Free energy of the two-species Widom–Rowlinson gas on a two-dimensional net with coordination 6 and 7

The infinite net has sites A, B and C in each cell (x,y). The bonds are A–A(0,1), A–B, A–B(0,−1), A–B(0,1), A–C(−1,−1), A–C(−1,1), B–C, B–C(0,−1), B–C(0,1), C–C(0,1) and their translates, where a bare letter means cell 0. Each site is empty (0, with n = 0) or holds a particle a or b (n = 1). cᵢⱼ is 1 for two particles of different species and otherwise 0. The Boltzmann weight has a factor (1 − cᵢⱼ) for each bond and (2/3)^nᵢ for each site. Z sums these weights on a box of N sites with free boundaries. Bound p = lim (ln Z)/N, which is −βf per site.

Bounds are rounded outwards (lower ones down, upper ones up). Gaps and percentages come from the printed numbers.

Give the states 0, a, b independent probabilities (3/5, 2/5, 0) on every site, which breaks no exclusion. By Gibbs–Bogoliubov, p is at least any state's entropy plus its mean log weight, here 0.6730 + (2/5) ln(2/3), so p ≥ 0.5108.

Order the sites by y, then x, then letter, and write the weight as a product of one factor W per site, which depends on that site and on a few earlier ones, its shield. Summing over the last site turns its W into a number R(shield), and so on backwards, so each site multiplies Z by between min R and max R. Moving a positive factor from some sites in one W to their translates in another leaves p unchanged, and can make R more even. Each site is numbered 0, and its shield 1, 2, … is the first k of its list, but always includes those before the semicolon, with which it interacts.
A: B(0,−1), A(0,−1), C(−1,−1); C(−1,0), C(0,−1), B(−1,0), A(1,−1), A(−1,0), B(1,−1)
B: A, C(0,−1), A(0,−1); A(1,−1), B(0,−1), C(−1,0), B(1,−1), C(1,−1), B(−1,0)
C: B, A(1,−1), C(0,−1), B(0,−1); A, B(1,−1), C(1,−1), C(−1,0), A(2,−1)
Shield states are listed up to permuting the species. States that break an exclusion within the shield cannot occur, and are left out.

With nothing moved, only the sites that interact with site 0 matter.
A: With the exclusion already obeyed on 1–2, W = (1 − c₀₁)(1 − c₀₂)(1 − c₀₃) · (2/3)^n₀, so R(000) = 1 + 2×2/3 = 7/3, R(0ab) = R(a0b) = R(aab) = 1, and otherwise R = 5/3.
B: With the exclusion already obeyed on 1–3, W = (1 − c₀₁)(1 − c₀₂)(1 − c₀₃) · (2/3)^n₀, so R(000) = 1 + 2×2/3 = 7/3, R(0ab) = R(ab0) = R(aba) = 1, and otherwise R = 5/3.
C: With the exclusion already obeyed on 1–3 and 3–4, W = (1 − c₀₁)(1 − c₀₂)(1 − c₀₃)(1 − c₀₄) · (2/3)^n₀, so R(0000) = 1 + 2×2/3 = 7/3, R(0a0b) = R(0ab0) = R(0abb) = R(a00b) = R(aa0b) = R(ab00) = R(ab0a) = R(ab0b) = R(aba0) = R(abaa) = 1, and otherwise R = 5/3.
Hence 1 × 1 × 1 ≤ e^(3p) ≤ 7/3 × 7/3 × 7/3, and 0.000 ≤ p ≤ 0.848.

At k = 3, move factors from 3 of A to 0 of C; 2 of B to 0 of C; 2 of C to 0 of A and 4 of C to 0 of B.
A: With the exclusion already obeyed on 1–2, W = (1 − c₀₁)(1 − c₀₂)(1 − c₀₃) · (2/3)^(n₀ − n₃) · (7/8)^n₀, so R(000) = 1 + 2×7/12 = 13/6, R(0a0) = R(a00) = R(aa0) = 1 + 7/12 = 19/12, R(0ab) = R(a0b) = R(aab) = 3/2, and otherwise R = 19/8.
B: With the exclusion already obeyed on 1–3, W = (1 − c₀₁)(1 − c₀₂)(1 − c₀₃) · (2/3)^(n₀ − n₂) · (7/8)^n₀, so R(000) = 1 + 2×7/12 = 13/6, R(00a) = R(a00) = R(a0a) = 1 + 7/12 = 19/12, R(0ab) = R(ab0) = R(aba) = 3/2, and otherwise R = 19/8.
C: With the exclusion already obeyed on 1–3 and 3–4, W = (1 − c₀₁)(1 − c₀₂)(1 − c₀₃)(1 − c₀₄) · (2/3)^(3n₀) · (8/7)^(n₂ + n₄), so R(0000) = 1 + 2×8/27 = 43/27, R(00a0) = R(a000) = R(a0a0) = 1 + 8/27 = 35/27, R(0a0a) = R(0aaa) = R(aa0a) = R(aaaa) = 64/49 + 512/1323 = 320/189, R(0a0b) = R(0abb) = R(aa0b) = R(ab0a) = R(ab0b) = R(abaa) = 64/49, R(0ab0) = R(a00b) = R(ab00) = R(aba0) = 8/7, and otherwise R = 40/27.
Hence 3/2 × 3/2 × 8/7 ≤ e^(3p) ≤ 19/8 × 19/8 × 320/189, and 0.314 ≤ p ≤ 0.753.

Next, arbitrary moved factors are optimized for each side separately, the lower one by a local search. The upper bound is then the Markov entropy decomposition, which replaces the entropy per site by that of a site given its shield. Gaps are relative to Δ ≈ 0.546, the midpoint of the best bounds.
k | shield states | p ≥ | p ≤ | gap/Δ | time
3 | 48 | 0.511 | 0.623 | 21% | 0.3 s
4 | 79 | 0.514 | 0.603 | 16% | 0.3 s
5 | 159 | 0.516 | 0.579 | 12% | 0.3 s
6 | 368 | 0.530 | 0.564 | 6.2% | 0.5 s
7 | 940 | 0.534 | 0.559 | 4.6% | 2 s
8 | 2,461 | 0.538 | 0.555 | 3.1% | 30 s
9 | 6,392 | 0.538 | 0.554 | 2.9% | 30 s

Adding B(−1,0) for A, C(−1,0) for B and B(1,−1) for C at k = 6 divides the gap by 1.9. The Bethe approximation, 0.5307, lies 1.3% of Δ below the best lower bound. At k = 6, the upper bound is 0.848 with nothing moved, 0.694 with one-site factors, 0.589 with pairs, 0.568 with triples and 0.564 with four-site factors, as with all factors.

The local distribution that attains the k = 9 upper bound has, uncertified, ⟨nᵢ⟩ = 0.349, against 0.400 in the product state. With the weight (2/3)^(nᵢ) changed to w^(nᵢ), w = 1/2 gives p ≤ 0.462 and w = 8/9 gives p ≤ 0.664. As p is convex in ln w, with slope ⟨nᵢ⟩, chords to p ≥ 0.538 prove 0.26 ≤ ⟨nᵢ⟩ ≤ 0.44, averaged over sites. For the entropy s = p − ⟨nᵢ⟩ ln(2/3) that means 0.643 ≤ s ≤ 0.733, out of ln 3 = 1.099.